Lower bounds from smaller clusters, for charges (−2, −3, +6, −1) of masses (2, 2, 1, 1) in a plane

Four point charges move in a continuous plane, with H = Σ pᵢ²/2mᵢ + Σᵢ<ⱼ qᵢqⱼ/rᵢⱼ and ħ = 1. Particles 1 to 4 have charges −2, −3, +6, −1 and masses 2, 2, 1, 1. E is the bottom of the spectrum, at zero total momentum. Labels such as 13 name groups of particles. Bound E by splitting H.

Bounds are rounded outwards (lower ones down, upper ones up). Gaps, and percentages of them, come from the printed numbers.

If H is split into pieces, E is at least the sum of their ground energies. An attraction −g/r with kinetic energy νk²/2, where the momentum k is conjugate to the separation, has the ground energy −2g²/ν. An isolated pair has ν = 1/mᵢ + 1/mⱼ:
attracting pairs | g | ν | energy alone
13 | 12 | 1.5 | −192
23 | 18 | 1.5 | −432
34 | 6 | 2 | −36

Drop the repulsions (12, 14, 24) and divide each particle's kinetic energy equally among its attractions. Rounded down, the pairs get ν₁₃ = ν₂₃ = 5/6; ν₃₄ = 4/3, so E ≥ −2[144/(5/6) + 324/(5/6) + 36/(4/3)] = −1177.2. Better, particle 3 gives 0.3 to 13 and 0.7 to 23. Then ν₁₃ = 0.8; ν₂₃ = 1.2; ν₃₄ = 1, and E ≥ −2[144/0.8 + 324/1.2 + 36/1] = −972.0.

At zero total momentum p₁ can be eliminated, and any combination Σcₙpₙ with cⱼ − cᵢ = 1 (and c₁ = 0) is conjugate to the separation of i and j. A semidefinite program picks
k₁₃ = 0.713p₂ + p₃ + 0.554p₄, ν₁₃ = 1.185
k₂₃ = −0.533p₂ + 0.467p₃ − 0.078p₄, ν₂₃ = 1.395
k₃₄ = −0.021p₂ − 0.086p₃ + 0.914p₄, ν₃₄ = 1.349
To three decimals, Σνk² is 0.999p₂² + 1.499p₃² + 1.499p₄² + p₂·p₃ + p₂·p₄ + 0.999p₃·p₄, and twice the kinetic energy is p₂² + 1.5p₃² + 1.5p₄² + p₂·p₃ + p₂·p₄ + p₃·p₄. Unrounded, the latter minus the former is positive semidefinite. So E ≥ −2[144/1.185 + 324/1.395 + 36/1.349] ≥ −761.0.

A triple can also keep part of a repulsion. Each takes a positive part of the kinetic form, which fixes its three ν (rounded here, with their shares of the isolated values; the rest of each is spent in triples that lack that pair). Its energy is at least inf (hφ)/φ for its Hamiltonian h and any φ > 0 (Barta). Here log φ is a polynomial of 255 terms in compactified distances, and Bernstein expansions verify the infimum. With optimized shares:
123: potential −11.04/r₁₃ − 16.56/r₂₃ + 6/r₁₂, with ν₁₃ = 1.363 (91%), ν₂₃ = 1.379 (92%), ν₁₂ = 0.850 (85%). Its pair 23 alone would have −397.7, and the triple is above −480.47.
134: potential −0.96/r₁₃ − 2.4/r₃₄ + 2/r₁₄, with ν₁₃ = 0.1248 (8.3%), ν₃₄ = 0.7155 (36%), ν₁₄ = 0.4334 (29%). Its pair 34 alone would have −16.10, and the triple is above −16.34.
234: potential −1.44/r₂₃ − 3.6/r₃₄ + 3/r₂₄, with ν₂₃ = 0.1190 (7.9%), ν₃₄ = 0.7414 (37%), ν₂₄ = 0.5809 (39%). Its pair 34 alone would have −34.96, and the triple is above −37.33.
So E ≥ −480.47 − 16.34 − 37.33 ≥ −534.2.

From above, 200 correlated Gaussians give E ≤ −528.0, in ball arithmetic. Relative to that energy:
pieces | E ≥ | gap | seconds
pairs, equal shares | −1177.2 | 123% | –
pairs, tuned shares | −972.0 | 84% | –
pairs, mixed momenta | −761.0 | 44% | 0.03
triples | −534.2 | 1.2% | 110
Thus −534.2 ≤ E ≤ −528.0, from the row for triples. Triples close 97% of the gap that pairs leave.

The rest is uncertified. The triples' own trial energies add up to −530.0, so up to about 68% of their gap comes from bounding them, and the rest from the splitting. With the repulsions dropped, the best triples would give about −741. In the Gaussian state the repulsion is 125 (12), 7.70 (14) and 12.1 (24), or 62% of the pairs' gap of 233.0. Each triple's mean in that state exceeds its bound. The last column is the loss, relative to |E|, of the best splitting without that triple and its copies.
triple | mean | excess, over all copies | loss without it
123 | −477.33 | 3.14 | 33%
134 | −15.01 | 1.33 | 2.5%
234 | −35.70 | 1.63 | 5.0%

The relaxations' optimal ⟨1/r⟩, beside the Gaussian state's:
pairs | coupling | pairs' optimum | triples' optimum | Gaussians
12 | +6 | dropped | 21 | 20.8
13 | −12 | 40.5 | 28 | 27.7
14 | +2 | dropped | 4.4 | 3.85
23 | −18 | 51.6 | 47 | 46.9
24 | +3 | dropped | 4.9 | 4.03
34 | −6 | 17.8 | 6.0 | 4.18